Weighted clusters for the spin-1 bilinear-biquadratic model on the pendant-spin trillium lattice, J = (1, 1), b = −0.5

Spins 1 sit on the infinite trillium lattice with one extra site hanging from every site. Its 3D cell has eight sites (A1 to A4, B1 to B4), and A2(0,0,−1) is A2 shifted by (0,0,−1) cells. Each cell's 16 bonds form two symmetry classes:
class 1, J₁ = 1: A1–A2, A1–A2(0,0,−1), A1–A3, A1–A3(0,1,0), A1–A4, A1–A4(1,0,0), A2–A3, A2–A3(1,0,0), A2–A4(1,0,1), A2–A4(1,−1,1), A3–A4(0,−1,0), A3–A4(0,−1,1) (making a connected net)
class 2, J₂ = 1: A1–B1, A2–B2, A3–B3, A4–B4 (to the pendant sites, making dimers)
H = Σ J [Sᵢ·Sⱼ + b (Sᵢ·Sⱼ)²] counts each bond once, with b = −0.5 and ħ = 1. Bound the ground-state energy per site, e.

Bounds are rounded outwards (lower ones down, upper ones up). Unless stated otherwise, gaps and percentages come from the printed numbers.

Let c₁, c₂ be the means of ⟨S·S⟩ over each class and q₁, q₂ those of ⟨(S·S)²⟩ over each class. Then e = 1.5 c₁ + 0.5 c₂ − 0.75 q₁ − 0.25 q₂. One bond has S·S = −2, −1, 1 at total spin 0, 1, 2, with levels −4, −1.5, 0.5. Term by term, e ≥ −2 × 4 = −8.0000.

Any state bounds e from above. These repeat a unit along the given cell vectors, perhaps with commuting or disjoint gates on top, so that interval arithmetic can evaluate them on the infinite lattice.
optimized unit | repeated by | e ≤
24 unentangled spins | (1,0,0) (0,1,0) (0,0,3) | −2.9415
one 10-site, one 8-site and one 6-site cluster | (1,0,0) (0,1,0) (0,0,3) | −3.3053
one 10-site, one 8-site and one 6-site cluster joined by four 3-site gates | (1,0,0) (0,1,0) (0,0,3) | −3.3539

For Anderson's cluster bound, spread one cell's total couplings, 12 for c₁, 4 for c₂, −6 for q₁ and −2 for q₂, over the matching terms in a cluster, to make an operator W. Averaged over its symmetry copies, ⟨W⟩ = 8e in the ground state, so e ≥ λ/8 for its lowest eigenvalue λ. The weights can be tuned, and other terms added with weights that cancel over equivalent places, since neither changes that average. These are six of 32 clusters tried with tuned weights, each the best trade-off of bound and simplicity in its size range, except III, picked as a weaker contrast:
I, a class-1 triangle with one of its 15 neighbours: A1, A2, A3, B2
II, a class-2 bond with three of its six neighbours: A1, B1, A2(0,0,−1), A4(1,0,0), A3
III, a class-1 triangle with three of its 15 neighbours: A1, A2, A3, B1, B2, B3
IV, A1 with six of its seven neighbours: A1, A2(0,0,−1), A4(1,0,0), A2, A3, A3(0,1,0), B1
V, A1 with its seven neighbours: A1, B1, A2, A3, A4, A2(0,0,−1), A3(0,1,0), A4(1,0,0)
VI, A1 with its seven neighbours and two further sites: A1, A2(0,0,−1), A4(1,0,0), A2, A3, A3(0,1,0), A4, B1, B2(0,0,−1), B2

The table has certified lower bounds on e, with the number of free weights in brackets. The gap is from a row's best bound to the best trial state's energy, relative to 2.0206, that state's depth below the infinite-temperature energy −4/3.
cluster | sites | bonds by class | equal weights | tuned weights | added pair terms | added four-site terms | gap | seconds
I | 4 | 3+1 | −4.7248 | −4.1090 (2) | none free | none free | 37% | <0.1
II | 5 | 4+1 | −4.5913 | −3.9790 (6) | −3.9469 (10) | −3.9465 (12) | 29% | 0.1
III | 6 | 3+3 | −4.0858 | none free | none free | none free | 36% | <0.1
IV | 7 | 7+1 | −4.5449 | −3.8109 (12) | −3.7929 (30) | −3.7858 (94) | 21% | 4
V | 8 | 9+1 | −4.6870 | −3.7530 (2) | none free | none free | 20% | 0.3
VI | 10 | 9+3 | −4.1233 | −3.7149 (10) | −3.6892 (26) | not run | 17% | 22
On VI, tuned weights close 53% of the gap from −4.1233 and added pair terms 3.3%. The 5 sites of II beat the 6 of III by 0.1393.

Number the sites of VI from 1 to 10. Each row's terms share its weight evenly.
for | terms | equal weight | mean in a ground state of that W | tuned weight
c₁ | 1–2, 1–4 | 8/3 | −0.026 | 3.34
c₁ | 1–3, 1–5 | 8/3 | −0.891 | 2.65
c₁ | 1–6, 1–7 | 8/3 | −0.022 | 2.57
c₁ | 2–3, 4–5 | 8/3 | −0.780 | 2.46
c₁ | 6–7 | 4/3 | −1.954 | 0.98
c₂ | 1–8 | 4/3 | −1.500 | 3.62
c₂ | 2–9, 4–10 | 8/3 | −1.775 | 0.38
q₁ | 1–2, 1–4 | −4/3 | 1.448 | −2.09
q₁ | 1–3, 1–5 | −4/3 | 2.180 | −2.05
q₁ | 1–6, 1–7 | −4/3 | 1.524 | −2.08
q₁ | 2–3, 4–5 | −4/3 | 2.129 | 0.13
q₁ | 6–7 | −2/3 | 3.954 | 0.09
q₂ | 1–8 | −2/3 | 3.005 | −1.63
q₂ | 2–9, 4–10 | −4/3 | 3.538 | −0.37
Equal weights let c₁ be −1.954 on 6–7 but −0.022 on the equivalent 1–6. Tuning gives these two terms the weights 0.98 and 1.3, and both means become −0.526 in a mixture of the tuned W's lowest states. For total Sᶻ = 2, 3, 4, 5, 6, W's lowest levels are −29.7276, −29.7276, −29.7276, −29.2457, −28.8395, and no other sector goes below the least of them. With these rounded weights, interval Cholesky factorization proves W ≥ −29.7277, so e ≥ −3.7160. The table's −3.7149 comes from a separate certificate, with the weights tuned to seven decimals.

That optimum still tells apart operators that the lattice makes equivalent. Added terms equalize the sets (a), (b) and (c) in turn, each the best of up to four tried, using ten of the 16 further free weights.
set | added terms | mean just before its turn | weight
(a) | S·S on 2–5, 3–4 | 0.192 | 0.04
(a) | S·S on 2–7, 4–6 | 0.304 | −0.15
(a) | S·S on 3–6, 5–7 | 0.430 | 0.11
(b) | S·S on 1–9, 1–10 | 0.382 | −3.49
(b) | S·S on 2–8, 4–8 | 0.462 | 1.91
(b) | S·S on 3–8, 5–8 | 0.474 | 1.74
(b) | S·S on 3–9, 5–10 | 0.486 | −2.02
(b) | S·S on 6–8, 7–8 | 0.473 | 1.86
(c) | (S·S)² on 1–9, 1–10 | 1.179 | −1.09
(c) | (S·S)² on 2–8, 4–8 | 1.222 | 0.79
(c) | (S·S)² on 3–8, 5–8 | 1.217 | 0.45
(c) | (S·S)² on 3–9, 5–10 | 1.161 | −0.78
(c) | (S·S)² on 6–8, 7–8 | 1.223 | 0.63
The 14 earlier weights are now 2.19, 4.37, 3.24, 1.49, 0.71, 3.93, 0.07, −2.27, −1.89, −2.15, 0.22, 0.09, −1.51, −0.49. With this rounding, W ≥ −29.5541, so e ≥ −3.6943, a gain of 0.0217. With unrounded weights, the three steps bring 9%, 59% and 32% of the gain. The table's −3.6892 comes from a separate certificate, with all 26 free weights tuned to seven decimals.

The best lower bound is the table's entry for VI with added pair terms, whose certificate isn't printed. So −3.6892 ≤ e ≤ −3.3539, which is 0.4124 to 0.7477 below the unentangled state's −2.9415.
uncertified mean | optimum of cluster VI | best trial state | difference × coefficient in e
c₁ | −0.5180 | −0.4065 | 0.1673
c₂ | −1.6323 | −1.5867 | 0.0228
q₁ | 1.7427 | 1.6064 | 0.1022
q₂ | 3.1563 | 2.9841 | 0.0431
The last column adds up to 0.3354, which differs from cluster VI's gap of 0.3353 owing to rounding.

Retuning cluster V, without added terms, at other values of b gives these bounds, beside its uncertified means:
b | e ≥ | c₁ | c₂ | q₁ | q₂
−1.1 | −6.3429 | −0.48 | −1.63 | 1.80 | 3.33
−0.9 | −5.4721 | −0.49 | −1.66 | 1.78 | 3.33
−0.7 | −4.6081 | −0.51 | −1.68 | 1.76 | 3.32
−0.3 | −2.9110 | −0.54 | −1.69 | 1.70 | 3.23
−0.1 | −2.0893 | −0.57 | −1.65 | 1.66 | 3.10
0.3 | −0.5833 | −0.64 | −1.26 | 1.52 | 2.13
Used as a trial state at another b, the original ground state has energy e + (1.5 q₁ + 0.5 q₂)(b + 0.5), which can't be below that row's bound. Since e ≤ −3.3539, b = 0.3 gives 1.5 q₁ + 0.5 q₂ ≥ (−0.5833 + 3.3539)/0.8 ≥ 3.463 and b = −1.1 gives 1.5 q₁ + 0.5 q₂ ≤ (−6.3429 + 3.3539)/(−0.6) ≤ 4.982.